Bose–Hubbard model on the breathing kagome lattice at filling 1/3

Each site of the infinite breathing kagome lattice (up and down triangles share corners) holds any number of bosons, n = b†b. A site has 2 up bonds and 2 down bonds.
H = −Σ_up K_ij − ¼ Σ_down K_ij + Σ u_i, with K_ij = b_i†b_j + h.c. and u = n(n − 1).
Bound e, the lowest energy per site at mean density ⟨n⟩ = 1/3.

Bounds and percentage ranges are rounded outwards (lower ends down, upper ends up). Gaps and other percentages come from the printed numbers.

Anderson's bound writes H as a sum of overlapping cluster Hamiltonians h, each at least its lowest level. A chemical potential handles the density: replacing u by v = u + 2.5n shifts e by 5/6. Each h conserves N = Σ n, so small N can be diagonalized (levels at or near the minimum are rounded down, to certified floors). For the tail of large N, h is bounded by a sum of one-site floors, since ±K_ij ≤ n_i + n_j.
An up bond has h = −K₁₂ + 0.4(v₁ + v₂). On |1, 1⟩, |2, 0⟩ (symmetrized) it is [2, −2; −2, 2.8]. For N = 0…2 the lowest levels are 0, −0.0001, 0.36. For whole n the floor is 0.4n² − 0.4n ≥ 0 on each end, so h ≥ 0 for all N.
A down bond has 1/4 times the h of an up bond.
So e ≥ −5/6 − 0.0001 − 0.0001 ≥ −0.834.

For the star of bonds around a site, let h be 0.54u + 1.1n at the centre, plus the mean of 0.33u + 0.88n − K over its 2 up neighbours, plus the mean of 0.13u + 0.2n − 0.25K over its 2 down neighbours. For N = 0…4 the lowest levels are 0, −0.0686, −0.068, −0.023, 0.065, and none is below 0.198 from there to N = 7. For whole n the floor is 0.54n² − 0.69n ≥ 0.2n − 0.35 on the centre, 0.165n² − 0.225n ≥ 0.2n − 0.26 on each of 2 tips and 0.065n² − 0.09n ≥ 0.2n − 0.32 on each of 2 tips, so h ≥ 0.2N − 1.51, which is at least 0.09 from N = 8 on. The stars add up to H with u replaced by u + 2.18n, so e ≥ −109/150 − 0.0686 ≥ −0.796.

Trial states bound e from above. The best Gutzwiller product of one-site states that was found has probabilities P(0), P(1), … ≈ 0.696, 0.276, 0.027, 0.001, <0.001, … with |⟨b⟩| = 0.57. From its unrounded amplitudes, on-site energy 0.061 and hopping −0.8126 give e ≤ −0.751. Products of clusters of 2 sites, holding 1/3 of the up bonds and 1/6 of the down bonds, give −0.753. Those of 3 sites, holding all the up bonds, give −0.765.

In the table, a cluster's bonds first have equal weights within a class, each with its share of its ends. Then each u, n and bond gets its own weight. The chemical potential is optimized for every entry. Sectors up to the listed N are certified one by one, on symmetric states, which hold the lowest level by Perron–Frobenius. A double star is a bond and every bond that touches it. A star's rim is the bonds among its tips. 'With all neighbours' adds every adjacent site, and all bonds among them. Gaps from the reweighted bounds to −0.765 are relative to T = 0.809, the size of the hopping energy in the cluster product.
clusters | sites | N ≤ | states in the largest sector | e ≥ (equal) | e ≥ (reweighted) | gap | seconds
bonds | 2, 2 | 24 | 13 | −0.834 | −0.834 | 8.5% | 0.2
triangles | 3, 3 | 4 | 4 | −0.834 | −0.834 | 8.5% | 0.07
stars | 5 | 7 | 120 | −0.796 | −0.795 | 3.7% | 0.3
stars with their rims | 5 | 7 | 120 | −0.798 | −0.795 | 3.7% | 0.3
double stars | 7, 7 | 12 | 3322 | −0.791 | −0.787 | 2.7% | 3
bonds with all neighbours | 7, 7 | 12 | 3322 | −0.794 | −0.787 | 2.7% | 3
triangles with all neighbours | 9, 9 | 15 | 18232 | −0.792 | −0.784 | 2.3% | 13

Once averaged over the lattice's symmetries, a state has the same ⟨n⟩, ⟨u⟩ and ⟨K⟩ throughout each class, and reweighting exploits that. The optimum of the equally weighted triangles with all neighbours has these uncertified averages (leaving out a cluster whose bonds' best weights are nearly 0, where any missing share lies):
part | averages | its best share of the class's u or K
α: 3 sites of degree 4 | ⟨n⟩ = 0.32, ⟨u⟩ = 0.019 | 0.69
β: 6 sites of degree 2 | ⟨n⟩ = 0.34, ⟨u⟩ = 0.013 | 0.30
3 down bonds α–α | ⟨K⟩ = 0.47 | 0.99
6 up bonds α–β | ⟨K⟩ = 0.65 | 0.99
3 up bonds β–β | ⟨K⟩ = 0.68 | <0.01
After reweighting, ⟨u⟩ = 0.034 on sites, ⟨K⟩ = 0.63 on down bonds and ⟨K⟩ = 0.66 on up bonds. Leaving the weights of n, of u or of the bonds unoptimized gives −0.789, −0.786 or −0.789. With all weights free, also making equivalent sites agree on every P(n) up to n = 4 adds nothing visible. Thus −0.784 ≤ e ≤ −0.765, and the Gutzwiller bound is too high by 1.7% to 4.1% of T.

With the hopping scaled by s, using reweighted bonds with all neighbours:
s | e ≥ | Gutzwiller e ≤ | its largest |⟨b⟩|
1/4 | −0.185 | −0.162 | 0.54
1/2 | −0.381 | −0.351 | 0.56
3/4 | −0.583 | −0.549 | 0.57
5/4 | −0.992 | −0.955 | 0.57
3/2 | −1.198 | −1.160 | 0.57
2 | −1.611 | −1.572 | 0.57
As e is concave in s, the true hopping energy at s = 1 is at least (−1.611 + 0.765)/1 = −0.846 and at most (−0.765 + 0.185)/0.75 < −0.773.